Casimir bounds for Cr₈V as a 9-site fragment of the body-centred cubic lattice

Sites 1…6, 8, 9 are Cr³⁺ (s = 3/2); site 7 is V⁴⁺ (s = 1/2). H = Σ J Sᵢ·Sⱼ over 12 bonds (model values, cm⁻¹):
J = 30 on 2–7, 3–7, 4–7, 5–7, 7–8, 7–9
J = 20 on 1–4, 1–5, 2–6, 3–6, 6–8, 6–9
Bound E₀, the lowest of its 131,072 energies, by splitting H into solvable pieces.

Bounds are rounded outwards (lower ones down, upper ones up). Gaps, the slack and its shares come from the printed numbers.

If H is a sum of pieces, E₀ is at least the sum of their lowest eigenvalues. S(A) sums the spins on the sites A, so S(A)² = Σ s(s+1) + 2Σ Sᵢ·Sⱼ. Two such spins of sizes a and b, coupled to c (written a ⊗ b → c), have S(A)·S(B) = [c(c+1) − a(a+1) − b(b+1)]/2. Images are under the 48 symmetries generated by (4 5), (8 9), (3 8) and (2 3).

Minimizing each bond, E₀ ≥ −6×20×(3/2)×(3/2 + 1) − 6×30×(1/2)×(3/2 + 1) = −675. That would need S₆·S(2,3,8,9) = −4×3.75 = −15, below its minimum −10.5.

A star is a site with some of its neighbours. A linear program shares the couplings among stars:
  30 S₇·S(2,3,4,5,8,9) ≥ −30×(1/2)×(9 + 1) = −150
  20 S₆·S(2,3,8,9) ≥ −20×(3/2)×(6 + 1) = −210
  20 S₁·S(4,5) ≥ −20×(3/2)×(3 + 1) = −120
So E₀ ≥ −150 − 210 − 120 = −480. Bicliques such as S(6,7)·S(2,3,8,9) gain nothing.

Any state's mean energy bounds E₀ from above. A collinear state with 2, 3, 4, 5, 8, 9 down satisfies every bond and gives −6×45 − 6×22.5 = −405. In a coupled state Sᵢ acts as gᵢS(A) (projection theorem), with g = 1 at first. Joining A to B adds the energy K times the product S(A)·S(B), where K = Σ J gᵢgⱼ over the bonds between them:
  Align S(2,3,8,9) to 6: g = 1/4.
  Align S(4,5) to 3: g = 1/2.
  S₁ with S(4,5), 3/2 ⊗ 3 → 3/2: product (3.75 − 3.75 − 12)/2 = −6, K = 2×20×(1/2) = 20, energy −120; g scales by (3.75 − 6)/3.75 = −3/5 and 8/5.
  S(2,3,8,9) with S₆, 6 ⊗ 3/2 → 9/2: product (24.75 − 42 − 3.75)/2 = −10.5, K = 4×20×(1/4) = 20, energy −210; g scales by (42 − 10.5)/24.75 = 14/11 and −3/11.
  S(1,4,5) with S(2,3,6,8,9), 3/2 ⊗ 9/2 → 6: product (42 − 3.75 − 24.75)/2 = 6.75, K = 0, energy 0; g scales by (3.75 + 6.75)/42 = 1/4 and 3/4.
  S(1…6,8,9) with S₇, 6 ⊗ 1/2 → 11/2: product (35.75 − 42 − 0.75)/2 = −3.5, K = 4×30×(21/88) + 2×30×(1/5) = 447/11, energy −3129/22.
So E₀ ≤ −120 − 210 − 3129/22 = −10389/22, with S = 11/2.

method | certified E₀ | relative gap to −474.34
12 bonds | ≥ −675.00 | 42%
+ 75 stars | ≥ −480.00 | 1.2%
+ 12 bicliques | ≥ −480.00 | 1.2%
+ mixtures of S(A)², S(B)², S(A)·S(B) (<0.1 s) | ≥ −480.00 | 1.2%
SDP, ⟨O†O⟩ ≥ 0 for O linear in the spins (12 moments, <0.1 s) | ≥ −751.87 | 59%
SDP, O quadratic (105 moments, <0.1 s) | ≥ −474.59 | 0.053%
collinear | ≤ −405.00 | 15%
coupled | ≤ −472.22 | 0.45%
matrix-product state (21 multiplets kept, S = 11/2, 0.6 s) | ≤ −474.34 | 0

Uncertified ⟨Sᵢ·Sⱼ⟩, averaged over images, in the matrix-product state (coupled state in brackets): −2.97 (−3.00) on 1–4, −2.62 (−2.63) on 2–6, −0.82 (−0.84) on 2–7, −0.78 (−0.70) on 4–7. The last split's slack, −474.34 + 480 = 5.66, divides among its pieces by how far their means in that state (from unrounded correlations) exceed their minima:
piece | mean | minimum | share with images
30 S₇·S(2,3,4,5,8,9) | −145.67 | −150 | 77%
20 S₁·S(4,5) | −118.83 | −120 | 21%
20 S₆·S(2,3,8,9) | −209.85 | −210 | 3%
Rounding makes the shares total 101%.